Local energies of the spin-(½, 1, ½) Ising trimerized chain with single-ion anisotropy and a field along x

Each cell n ∈ ℤ has spins aₙ, bₙ and cₙ of lengths ½, 1 and ½ (ħ = 1), and

H = Σₙ [−aᶻₙbᶻₙ − bᶻₙcᶻₙ − 0.5 cᶻₙaᶻₙ₊₁ + 0.25 (bᶻₙ)² − 0.75 (aˣₙ + bˣₙ + cˣₙ)].

Bound the ground-state energy per cell, e, by Barta's inequality with Jastrow functions.

Bounds are rounded outwards (lower ones down, upper ones and ⟨H⟩ up), but values after ≈ are rounded to the nearest. Gaps come from the printed bounds.

No off-diagonal element in the z basis is positive. The ground state is then nonnegative, so for any ψ > 0, e is an average of the local energy Hψ/ψ per cell over configurations, and at least its minimum. For spins of length s and z component m, put ψ = φ Π √binomial(2s, s + m). A step from m to m ± 1 then contributes s ∓ m in place of a square root. A pattern lists the sites in the order a₁, b₁, c₁, a₂, … and repeats. In patterns, +, 0 and − are m = 1, 0 and −1.

For φ = 1 the local energy is −2.375 on ↑+↑, −1.125 on ↑+↓, −1.625 on ↑0↑ and −1.375 on ↑0↓, and a search of all patterns finds nothing lower than −2.375.

For φ = Πₙ u^((bᶻₙ)²), lowering aᶻₙ multiplies φ by 1; lowering bᶻₙ, by u^(−2bᶻₙ + 1); lowering cᶻₙ, by 1 (with the values before the move).

pattern | local energy | at u = 8/5
↑+↑ | −1.625 − 0.75u⁻¹ | −2.09375
↑+↓ | −0.375 − 0.75u⁻¹ | −0.8438
↑0↑ | −0.875 − 0.75u | −2.0750
↑0↓ | −0.625 − 0.75u | −1.8250

Each piece of the local energy depends on at most two consecutive spins, so a configuration is a path through overlapping words, and the lowest is a cycle. The table shows a few, including the lowest from a search of them all, the pattern ↑+↑, so e ≥ −2.09375.

For φ = Πₙ u^(2 (aᶻₙbᶻₙ + bᶻₙcᶻₙ)) v^(2 cᶻₙaᶻₙ₊₁), lowering aᶻₙ multiplies φ by u^(−2bᶻₙ) v^(−2cᶻₙ₋₁); lowering bᶻₙ, by u^(−2aᶻₙ − 2cᶻₙ); lowering cᶻₙ, by u^(−2bᶻₙ) v^(−2aᶻₙ₊₁).

pattern | local energy | at u = 4/3, v = 6/5
↑+↑ | −0.875 − 0.75(u⁻²v⁻¹ + u⁻²) | −1.6484
↑+↓ | −0.375 − 0.375(u⁻²v + u²v) | −1.4281
↑0↑ | −0.125 − 0.375(u⁻² + u²) − 0.75v⁻¹ | −1.6276
↑0↓ | −0.625 − 0.75v | −1.5250
↑0↑↓0↓ | 0.125 − 0.375(u⁻² + u²) − 0.75v | −1.6526
↑−↑↓+↓ | 1.375 − 0.75(u² + u²v) | −1.5583

With words of three spins, the search finds no cycle below the pattern ↑0↑↓0↓, so e ≥ −3173/1920 ≈ −1.6526.

A matrix-product state of bond dimension 16 gives e ≤ −1.5489. Each row below optimizes one factor for every product of z components of its type and of even degree. Distances count places in the order above. The factors printed above were simplified, so a row of the same type can do better. A gap is the distance to −1.5489 as a fraction of that bound's depth below the infinite-temperature energy of 1/6.

products | factors | e ≥ | gap | some lowest patterns | ⟨H⟩ in ψ | time
one site | 1 | −2.089 | 31% | ↑+↑, ↑0↑ | −1.239 | 0.01 s
pairs, distance ≤ 1 | 4 | −1.639 | 5.3% | ↑+↑, ↑0↑, ↑0↑↓0↓ | −1.5424 | 0.01 s
pairs, distance ≤ 2 | 7 | −1.584 | 2.0% | ↑+↑, ↑0↑, ↑0↓ | −1.5473 | 0.04 s
pairs, distance ≤ 3 | 10 | −1.573 | 1.4% | ↑+↑, ↑0↑, ↓−↓ | −1.54814 | 0.06 s
pairs, distance ≤ 4 | 13 | −1.570 | 1.2% | ↑0↑, ↑+↑↑0↑, ↑+↑↓−↓ | −1.54851 | 0.2 s
pairs, distance ≤ 5 | 16 | −1.567 | 1.1% | ↑+↓, ↑0↑, ↑−↓ | not computed | 0.7 s
degree ≤ 4, distance ≤ 2 | 10 | −1.579 | 1.8% | ↑+↓, ↑0↑, ↑−↑ | −1.54801 | 0.04 s
degree ≤ 4, distance ≤ 3 | 23 | −1.560 | 0.65% | ↑+↑, ↑0↑, ↓−↓ | −1.54874 | 0.2 s

So local energies and that state give −1.560 ≤ e ≤ −1.5489. The lower bound comes from the optimized factors of the row “degree ≤ 4, distance ≤ 3”, by a separate certificate that is not printed. For comparison, locally translation-invariant density matrices on six spins give e ≥ −1.5518 (0.3 s), a gap of 0.0029, which is 3.8 times narrower than the 0.0111 of local energies. Altogether, with those density matrices, −1.5518 ≤ e ≤ −1.5489.